Li₂He⁷⁺ as a scalene triangle: a lower bound from the local energy, built term by term

An electron moves around these fixed nuclei, with positions (x, y, z) in bohr:
  1: charge 2 at (0.63, −0.07, 0)
  2: charge 3 at (−0.03, 0.33, 0)
  3: charge 3 at (−0.15, −0.32, 0)
E is the ground-state energy. In atomic units, without the constant repulsion between the nuclei, H = −∇²/2 + V, where V is the sum over the nuclei of −(charge)/(distance from the nucleus). Write Δ for ∇².
A variational calculation with many Gaussians gives E ≈ −12.751 (computed). The task is to prove a lower bound without a basis set.

Terms that are alike share a coefficient, and are written as sums:
  Σ is over all the nuclei
  Σ_A is over nucleus 1
  Σ_B is over nucleus 2
  Σ_C is over nucleus 3
  Σ_K is over the pair (2, 3), 0.66 apart
  Σ_L is over the pair (1, 2), 0.77 apart
  Σ_M is over the pair (1, 3), 0.82 apart
Inside a sum, a is the electron's distance from the first nucleus and b from the second. So |∇a| = 1 and Δa = 2/a, and c = ∇a·∇b is the cosine of the angle between the directions to the two nuclei. Also r² = x² + y² + z².

The local energy of φ = exp(−S) is
  W = Hφ/φ = V + ΔS/2 − |∇S|²/2.
For any state ψ, integration by parts gives ⟨ψ|H − W|ψ⟩ = ∫|∇ψ − ψ∇φ/φ|²/2 ≥ 0, so E ≥ inf W (Barta's inequality). Here S must be finite inside the region. It may have cusps, but no kink across a surface, which would add a delta function to W. W is concave in the coefficients of S, so optimizing them is a convex problem with one constraint for each configuration, and only a few constraints are active. Adding a multiple of f to S changes W at the rate Δf/2 − ∇S·∇f. It can raise the best bound by at most its coefficient times the sum of these rates, weighted by the active constraints' Lagrange multipliers. Limits are for ε → 0⁺. Where W diverges, the constraint is that its leading coefficient is not negative, and the rates are those of that coefficient. The rates use the printed coefficients. Multipliers and optimized values are only computed. The multipliers add up to 1, apart from those where W diverges, and negligible ones are left out. “Proved” means that W ≥ the bound was verified for all configurations by interval arithmetic on boxes, with 1/r as a coordinate far away, and with each pole bounded through its coefficient. Proved bounds are rounded down, and the gaps and their percentages come from the bounds and E as printed.

Start with S = α Σ_A(a) + β Σ_B(a) + γ Σ_C(a), a product of orbitals on all the nuclei. W's poles at the nuclei must not be negative, so α ≥ 2, β ≥ 3 and γ ≥ 3. But far away all the ∇a are parallel, so |∇S|² tends to at least 64, and the best bound is only −32. S needs each cusp only near its own nucleus.

Each new term comes from a scan of simple ones, with additive constants sized from the variational calculation. Every candidate in turn is added, with all the coefficients roughly optimized, and one is picked by how close its bound comes to the computed E, with a penalty for a long formula. The other candidates shown are sampled afterwards, favouring those that gain, but leaving out any that beat it or nearly tie. Pairs of the candidates shown are tried too, though some may be skipped. A pair is kept only if it looks clearly better than those tried that include the term picked and have no tiny coefficient. The search also tries dropping a term that it added earlier. These tries are reported only when they are adopted.

Round 1. About 330 candidates are tried for a term δf, including these:
  f = ln(Σ(1/(1 + a)²)), for which, with m for the sum, ∇m = Σ((−2/(1 + a)³)∇a), Δm = Σ(6/(1 + a)⁴ − 4/(a(1 + a)³)) and Δf = Δm/m − |∇m|²/m².
  f = ln(Σ(1/(2 + a)²)), for which, with m for the sum, ∇m = Σ((−2/(2 + a)³)∇a), Δm = Σ(6/(2 + a)⁴ − 4/(a(2 + a)³)) and Δf = Δm/m − |∇m|²/m².
  f = ln(0.5 Σ_A(exp(−3a)) + Σ_B(exp(−3a)) + Σ_C(exp(−3a))).
  f = Σ_M(1/(0.5 + ab)), Δf = Σ_M(−2a/(b(0.5 + ab)²) − 2b/(a(0.5 + ab)²) − 2c/(0.5 + ab)² + 2a²/(0.5 + ab)³ + 2b²/(0.5 + ab)³ + 4abc/(0.5 + ab)³).
  f = ln(Σ(exp(−6a))), for which, with m for the sum, ∇m = Σ((−6 exp(−6a))∇a), Δm = Σ((36 − 12/a) exp(−6a)) and Δf = Δm/m − |∇m|²/m².
  f = xy/(0.05 + r²), Δf = 8r²xy/(0.05 + r²)³ − 14xy/(0.05 + r²)².
With all the coefficients optimized again:
  f | best δ | bound
  ln(Σ(1/(1 + a)²)) | −3.5 | −14.8
  ln(Σ(1/(2 + a)²)) | −9.9 | −14.8
  ln(0.5 Σ_A(exp(−3a)) + Σ_B(exp(−3a)) + Σ_C(exp(−3a))) | −0.97 | −13.3
  Σ_M(1/(0.5 + ab)) | −1.1 | −22.2
  ln(Σ(exp(−6a))) | −0.33 | −14.4
  xy/(0.05 + r²) | no gain (meaning under about 1% of what is left to gain)
Keep ln(0.5 Σ_A(exp(−3a)) + Σ_B(exp(−3a)) + Σ_C(exp(−3a))), so that S = α Σ_A(a) + β Σ_B(a) + γ Σ_C(a) + δ ln(0.5 Σ_A(exp(−3a)) + Σ_B(exp(−3a)) + Σ_C(exp(−3a))).
With δ = −0.98, γ = 0.6, β = 0.62 and α = 0.3, E ≥ −13.29 is proved, which leaves a gap of 0.54 to the computed E.
At the optimum, the active constraints are:
  (1) (0.1, −0.01, 0.31), 0.48 from nucleus 2: multiplier 0.7
  (2) (−0.07, 0.47, 0), 0.15 from nucleus 2: multiplier 0.16
  (3) (−0.23, −0.43, 0), 0.14 from nucleus 3: multiplier 0.14

Round 2. About 310 candidates are tried for a term ηf, including these:
  f = Σ_M(ln(a² + b²)), Δf = Σ_M(12/(a² + b²) − 4a²/(a² + b²)² − 4b²/(a² + b²)² − 8abc/(a² + b²)²).
  f = Σ_L(a/(a + b)), Δf = Σ_L(2/(a(a + b)) − 2(2 + c)/(a + b)² − 2a/(b(a + b)²) + 4a(1 + c)/(a + b)³).
  f = ln(0.7 Σ_A(exp(−4a)) + Σ_B(exp(−4a)) + Σ_C(exp(−4a))).
  f = y²/(0.2 + r²)², Δf = 2/(0.2 + r²)² − 28y²/(0.2 + r²)³ + 24r²y²/(0.2 + r²)⁴.
  f = Σ_C(√(0.5 + a²)), Δf = Σ_C(3/√(0.5 + a²) − a²/((0.5 + a²)√(0.5 + a²))).
The rates are left out, because not all their weighted sums are reliable.
With all the coefficients optimized again:
  f | best η | bound
  Σ_M(ln(a² + b²)) | no gain
  Σ_L(a/(a + b)) | 0.089 | −13.27
  ln(0.7 Σ_A(exp(−4a)) + Σ_B(exp(−4a)) + Σ_C(exp(−4a))) | 0.45 | −13.09
  y²/(0.2 + r²)² | 0.015 | −13.22
  Σ_C(√(0.5 + a²)) | 0.14 | −13.26
Keep ln(0.7 Σ_A(exp(−4a)) + Σ_B(exp(−4a)) + Σ_C(exp(−4a))), so that S = α Σ_A(a) + β Σ_B(a) + γ Σ_C(a) + δ ln(0.5 Σ_A(exp(−3a)) + Σ_B(exp(−3a)) + Σ_C(exp(−3a))) + η ln(0.7 Σ_A(exp(−4a)) + Σ_B(exp(−4a)) + Σ_C(exp(−4a))).
With η = 0.45, δ = −1.7, γ = 0.4, β = 0.43 and α = 0.22, E ≥ −13.11 is proved, which leaves a gap of 0.36.
At the optimum, the active constraints are:
  (1) (0.1, 0.05, 0.3), 0.43 from nucleus 2: multiplier 0.37
  (2) (−0.22, 0.39, 0), 0.20 from nucleus 2: multiplier 0.26
  (3) (0.36, −0.05, 0.23), 0.36 from nucleus 1: multiplier 0.25
  (4) (−0.27, −0.41, 0), 0.15 from nucleus 3: multiplier 0.12

Round 3. About 290 candidates are tried for a term ζf, including these:
  f = Σ_A(ln(0.1 + a)), Δf = Σ_A(2/(a(0.1 + a)) − 1/(0.1 + a)²).
  f = Σ_L(ab/(0.1 + a + b)), Δf = Σ_L(2a/(b(0.1 + a + b)) + 2b/(a(0.1 + a + b)) + 2c/(0.1 + a + b) − 2a(2 + c)/(0.1 + a + b)² − 2b(2 + c)/(0.1 + a + b)² + 4ab(1 + c)/(0.1 + a + b)³).
  f = ln(Σ_A(exp(−2.5a)) + 0.7 Σ_B(exp(−2.5a)) + Σ_C(exp(−2.5a))).
  f = Σ_K(ln(a + b)), Δf = Σ_K(2/(a(a + b)) + 2/(b(a + b)) − 2(1 + c)/(a + b)²).
  f = Σ_M(b/(1 + a)), Δf = Σ_M(2/(b(1 + a)) − 2b/(a(1 + a)²) − 2c/(1 + a)² + 2b/(1 + a)³).
  f = Σ_M((a − b)²/(a + b)²), Δf = Σ_M(4(a − b)/(a(a + b)²) − 4(a − b)/(b(a + b)²) + 4(1 − c)/(a + b)² − 4(a − b)²/(a(a + b)³) − 4(a − b)²/(b(a + b)³) + 12(1 + c)(a − b)²/(a + b)⁴).
With all the coefficients optimized again:
  f | rates at (1), (2), (3), (4) | weighted sum | best ζ | bound
  Σ_A(ln(0.1 + a)) | 0.505, −3.06, 3.62, −3.11 | −0.077 | no gain
  Σ_L(ab/(0.1 + a + b)) | −0.23, 0.46, 0.35, −1.4 | −0.046 | no gain
  ln(Σ_A(exp(−2.5a)) + 0.7 Σ_B(exp(−2.5a)) + Σ_C(exp(−2.5a))) | 1.1, 0.16, −1.0, −3.3 | −0.20 | no gain
  Σ_K(ln(a + b)) | −0.95, −1.3, −1.4, −2.0 | −1.3 | −0.12 | −12.96
  Σ_M(b/(1 + a)) | −0.069, −0.052, −0.66, 1.2 | −0.060 | −0.14 | −13.09
  Σ_M((a − b)²/(a + b)²) | 1.6, 0.17, 1.1, −1.6 | 0.72 | 0.020 | −13.08
Keep Σ_K(ln(a + b)), so that S = α Σ_A(a) + β Σ_B(a) + γ Σ_C(a) + δ ln(0.5 Σ_A(exp(−3a)) + Σ_B(exp(−3a)) + Σ_C(exp(−3a))) + η ln(0.7 Σ_A(exp(−4a)) + Σ_B(exp(−4a)) + Σ_C(exp(−4a))) + ζ Σ_K(ln(a + b)).
With ζ = −0.12, η = 0.35, δ = −1.52, γ = 0.598, β = 0.623 and α = 0.24, E ≥ −12.97 is proved, which leaves a gap of 0.22.
At the optimum, the active constraints are:
  (1) (0.37, −0.04, 0.37), 0.45 from nucleus 1: multiplier 0.56
  (2) (−0.1, 0.1, 0), 0.24 from nucleus 2: multiplier 0.2
  (3) (−0.12, 0.47, 0), 0.17 from nucleus 2: multiplier 0.13
  (4) (−0.254, −0.412, 0), 0.14 from nucleus 3: multiplier 0.11

Round 4. About 290 candidates are tried for a term κf, including these:
  f = ln(Σ_A(exp(−2.5a)) + 0.7 Σ_B(exp(−2.5a)) + Σ_C(exp(−2.5a))).
  f = ln(0.5 + r²), Δf = 6/(0.5 + r²) − 4r²/(0.5 + r²)².
  f = Σ_L(ln(0.5 + (a − b)²)), Δf = Σ_L(4(a − b)/(a(0.5 + (a − b)²)) − 4(a − b)/(b(0.5 + (a − b)²)) + 4(1 − c)/(0.5 + (a − b)²) + 8(a − b)²(c − 1)/(0.5 + (a − b)²)²).
  f = ln(Σ_A(exp(−3a)) + Σ_B(exp(−3a)) + 0.7 Σ_C(exp(−3a))).
  f = 1/Σ(a), for which, with m for the sum, ∇m = Σ((1)∇a), Δm = Σ(2/a) and Δf = 2|∇m|²/m³ − Δm/m².
With all the coefficients optimized again:
  f | rates at (1), (2), (3), (4) | weighted sum | best κ | bound
  ln(Σ_A(exp(−2.5a)) + 0.7 Σ_B(exp(−2.5a)) + Σ_C(exp(−2.5a))) | 1.9, −3.9, −0.64, −4.4 | −0.28 | −0.13 | −12.937
  ln(0.5 + r²) | −1.23, 5.47, −2.18, −2.22 | −0.12 | −0.053 | −12.958
  Σ_L(ln(0.5 + (a − b)²)) | 1.3, −3.0, −6.3, 1.1 | −0.57 | −0.014 | −12.958
  ln(Σ_A(exp(−3a)) + Σ_B(exp(−3a)) + 0.7 Σ_C(exp(−3a))) | 2.4, −5.0, −3.0, −4.5 | −0.54 | −0.11 | −12.919
  1/Σ(a) | 1.1, −3.0, 2.0, 1.8 | 0.47 | 0.050 | −12.948
Keep ln(Σ_A(exp(−3a)) + Σ_B(exp(−3a)) + 0.7 Σ_C(exp(−3a))), so that S = α Σ_A(a) + β Σ_B(a) + γ Σ_C(a) + δ ln(0.5 Σ_A(exp(−3a)) + Σ_B(exp(−3a)) + Σ_C(exp(−3a))) + η ln(0.7 Σ_A(exp(−4a)) + Σ_B(exp(−4a)) + Σ_C(exp(−4a))) + ζ Σ_K(ln(a + b)) + κ ln(Σ_A(exp(−3a)) + Σ_B(exp(−3a)) + 0.7 Σ_C(exp(−3a))).
With κ = −0.1, ζ = −0.13, η = 0.43, δ = −1.55, γ = 0.603, β = 0.61 and α = 0.2, E ≥ −12.924 is proved, which leaves a gap of 0.17.
At the optimum, the active constraints are:
  (1) (0.41, −0.03, 0.37), 0.43 from nucleus 1: multiplier 0.26
  (2) (0.12, 0.08, 0.34), 0.45 from nucleus 2: multiplier 0.25
  (3) (0.01, 0.55, 0), 0.22 from nucleus 2: multiplier 0.2
  (4) (−0.14, −0.14, 0), 0.18 from nucleus 3: multiplier 0.2
  (5) (−0.24, −0.44, 0), 0.15 from nucleus 3: multiplier 0.09

Round 5. About 270 candidates are tried for a term νf, including these:
  f = Σ_K((a − b)³), Δf = Σ_K(−6a²/b + 30a + 6b²/a − 30b − 12ac + 12bc).
  f = Σ_A(ln(0.05 + a²)), Δf = Σ_A(6/(0.05 + a²) − 4a²/(0.05 + a²)²).
  f = Σ_A(√(0.05 + a²)), Δf = Σ_A(3/√(0.05 + a²) − a²/((0.05 + a²)√(0.05 + a²))).
  f = Σ_A(√(0.2 + a²)), Δf = Σ_A(3/√(0.2 + a²) − a²/((0.2 + a²)√(0.2 + a²))).
With all the coefficients optimized again:
  f | rates at (1), (2), (3), (4), (5) | weighted sum | best ν | bound
  Σ_K((a − b)³) | −0.14, −0.66, 4.4, 3.2, −6.3 | 0.75 | no gain
  Σ_A(ln(0.05 + a²)) | 0.71, 0.34, −4.4, 0.57, −6.0 | −1.0 | −0.032 | −12.897
  Σ_A(√(0.05 + a²)) | 0.98, 0.78, −1.5, 0.80, −2.4 | 0.094 | 0.33 | −12.897
  Σ_A(√(0.2 + a²)) | 1.0, 0.82, −1.3, 0.82, −2.2 | 0.17 | 0.24 | −12.893
Keep Σ_A(√(0.2 + a²)), so that S = α Σ_A(a) + β Σ_B(a) + γ Σ_C(a) + δ ln(0.5 Σ_A(exp(−3a)) + Σ_B(exp(−3a)) + Σ_C(exp(−3a))) + η ln(0.7 Σ_A(exp(−4a)) + Σ_B(exp(−4a)) + Σ_C(exp(−4a))) + ζ Σ_K(ln(a + b)) + κ ln(Σ_A(exp(−3a)) + Σ_B(exp(−3a)) + 0.7 Σ_C(exp(−3a))) + ν Σ_A(√(0.2 + a²)).
With ν = 0.24, κ = −0.1, ζ = −0.14, η = 0.44, δ = −1.58, γ = 0.597, β = 0.608 and α = −0.007, E ≥ −12.896 is proved, which leaves a gap of 0.15.
At the optimum, the active constraints are:
  (1) (−0.02, 0.6, 0), 0.27 from nucleus 2: multiplier 0.25
  (2) (−0.12, −0.12, 0), 0.20 from nucleus 3: multiplier 0.22
  (3) (0.12, 0.07, 0.34), 0.45 from nucleus 2: multiplier 0.22
  (4) (0.38, −0.03, 0.18), 0.31 from nucleus 1: multiplier 0.16
  (5) (−0.28, −0.5, 0), 0.22 from nucleus 3: multiplier 0.15

Round 6. About 260 candidates are tried for a term τf, including these:
  f = Σ_K((a − b)⁴), Δf = Σ_K(8(a − b)³/a − 8(a − b)³/b + 24(1 − c)(a − b)²).
  f = x²/(0.5 + r²)², Δf = 2/(0.5 + r²)² − 28x²/(0.5 + r²)³ + 24r²x²/(0.5 + r²)⁴.
  f = y²/√(0.5 + r²), Δf = −7y²/((0.5 + r²)√(0.5 + r²)) + 3r²y²/((0.5 + r²)²√(0.5 + r²)) + 2/√(0.5 + r²).
  f = √(0.5 + r²), Δf = 3/√(0.5 + r²) − r²/((0.5 + r²)√(0.5 + r²)).
With all the coefficients optimized again:
  f | rates at (1), (2), (3), (4), (5) | weighted sum | best τ | bound
  Σ_K((a − b)⁴) | −2.9, 1.5, 0.16, 0.022, −3.1 | −0.82 | −0.034 | −12.874
  x²/(0.5 + r²)² | 1.3, 1.9, 1.5, −3.8, −0.43 | 0.40 | no gain
  y²/√(0.5 + r²) | −4.6, 1.5, 1.2, 1.2, −3.0 | −0.81 | −0.021 | −12.880
  √(0.5 + r²) | −1.4, 2.1, 0.38, 0.57, −1.3 | 0.092 | 0.63 | −12.857
Keep √(0.5 + r²), so that S = α Σ_A(a) + β Σ_B(a) + γ Σ_C(a) + δ ln(0.5 Σ_A(exp(−3a)) + Σ_B(exp(−3a)) + Σ_C(exp(−3a))) + η ln(0.7 Σ_A(exp(−4a)) + Σ_B(exp(−4a)) + Σ_C(exp(−4a))) + ζ Σ_K(ln(a + b)) + κ ln(Σ_A(exp(−3a)) + Σ_B(exp(−3a)) + 0.7 Σ_C(exp(−3a))) + ν Σ_A(√(0.2 + a²)) + τ√(0.5 + r²).
With τ = 0.6, ν = 0.2, κ = −0.12, ζ = −0.06, η = 0.48, δ = −1.702, γ = 0.243, β = 0.23 and α = −0.064, E ≥ −12.86 is proved, which leaves a gap of 0.11.

In all, S = −0.064 Σ_A(a) + 0.23 Σ_B(a) + 0.243 Σ_C(a) − 1.702 ln(0.5 Σ_A(exp(−3a)) + Σ_B(exp(−3a)) + Σ_C(exp(−3a))) + 0.48 ln(0.7 Σ_A(exp(−4a)) + Σ_B(exp(−4a)) + Σ_C(exp(−4a))) − 0.06 Σ_K(ln(a + b)) − 0.12 ln(Σ_A(exp(−3a)) + Σ_B(exp(−3a)) + 0.7 Σ_C(exp(−3a))) + 0.2 Σ_A(√(0.2 + a²)) + 0.6√(0.5 + r²)
gives E ≥ −12.86. The gap is 0.85% of the binding energy, −E.